The Neumann gap of a polyomino of 15 squares

· A B · C · · ·
· · D E F G H I
· J K L · · · ·
M N · O · · · ·

With ∂ψ/∂n = 0 on the boundary of these 15 unit squares, the continuum −∇² has λ₁ = 0. Bound λ₂. Where is its eigenfunction steepest?

Bounds are rounded outwards (lower ones down, upper ones up). Widths come from the printed bounds.

Let m be the mean of ψ on a square. Over adjacent pairs, Σ(m − m′)² ≤ ∫|∇ψ|², and the variance within the squares is at most ∫|∇ψ|²/π². Adding the variances between and within them gives 1/λ₂ ≤ 1/a + 1/π², where a is the gap of the squares' graph Laplacian.

Dropping DK leaves a tree. Join every pair of squares by its path. By Cauchy–Schwarz, 15/a is at most the largest total length of the paths through one link.

link | smaller side | sizes | each side's summed distances to it | total length
EL | JKLMNO | 6, 9 | 11, 18 | 6×9 + 9×11 + 6×18 = 261
EF | CFGHI | 5, 10 | 7, 23 | 5×10 + 10×7 + 5×23 = 235
KL | JKMN | 4, 11 | 6, 28 | 4×11 + 11×6 + 4×28 = 222
JK | JMN | 3, 12 | 3, 39 | 3×12 + 12×3 + 3×39 = 189
FG | GHI | 3, 12 | 3, 34 | 3×12 + 12×3 + 3×34 = 174
DE | ABD | 3, 12 | 3, 29 | 3×12 + 12×3 + 3×29 = 159
JN | MN | 2, 13 | 1, 51 | 2×13 + 13×1 + 2×51 = 141
GH | HI | 2, 13 | 1, 46 | 2×13 + 13×1 + 2×46 = 131
BD | AB | 2, 13 | 1, 41 | 2×13 + 13×1 + 2×41 = 121
MN | M | 1, 14 | 0, 64 | 14 + 64 = 78
HI | I | 1, 14 | 0, 59 | 14 + 59 = 73
AB | A | 1, 14 | 0, 54 | 14 + 54 = 68
CF | C | 1, 14 | 0, 39 | 14 + 39 = 53
LO | O | 1, 14 | 0, 37 | 14 + 37 = 51

So a ≥ 5/87 and λ₂ ≥ 0.0571. The full Laplacian has the diagonal (1, 2, 1, 3, 3, 3, 2, 2, 1, 2, 3, 3, 1, 2, 1). With 0.111 taken off it, the pivots are 0.889, 0.764, 0.889, 1.58, 2.26, 1.32, 1.13, 1.01, −0.105, 1.89, 1.74, 2.39, 0.889, 0.038, 0.071. Only I's is negative, so a > 0.111 and λ₂ ≥ 0.109. From above, try a bilinear ψ with these corner values:

  ·  −6  −6  −6   7   6   ·   ·   ·
  ·  −6  −6  −4   4   8  16  20  22
  · −10  −7  −4   0  10  16  20  22
−12 −11  −9  −5  −4   ·   ·   ·   ·
−12 −12 −11  −5  −5   ·   ·   ·   ·

Summed from A to O, ∫|∇ψ|² = (0 + 16 + 40 + 40 + 256 + 336 + 304 + 96 + 24 + 52 + 88 + 84 + 4 + 28 + 4)/6 = 686/3, ∫ψ² = (1296 + 1096 + 1420 + 1012 + 160 + 1248 + 5776 + 11712 + 15888 + 3106 + 1450 + 420 + 4972 + 4174 + 814)/36 = 13636/9 and ∫ψ = −1/2. Without its mean, ψ gives λ₂ ≤ 0.151. On triangles of diameter h, Crouzeix–Raviart elements with Liu's correction, and conforming linear ones, give these lower and upper bounds:

h | edges | lower | upper | width/upper | time
1 | 105 | 0.121 | 0.153 | 21% | 9 ms
1/2 | 390 | 0.130 | 0.143 | 9.1% | 10 ms
1/4 | 1500 | 0.1339 | 0.1391 | 3.7% | 30 ms
1/8 | 5880 | 0.1354 | 0.1375 | 1.5% | 0.2 s (also bounding λ₃ to λ₆)

As the last mesh also gives λ₃ ≥ 0.302, the level is simple. An accurate trial state spends these percentages of its kinetic energy in each square, uncertified:

 · <1  1  ·  2  ·  ·  ·
 ·  ·  4 20 24 18  8  1
 ·  5  7  7  ·  ·  ·  ·
 1  2  · <1  ·  ·  ·  ·

E, F and G take 62% of it, on 20% of the area.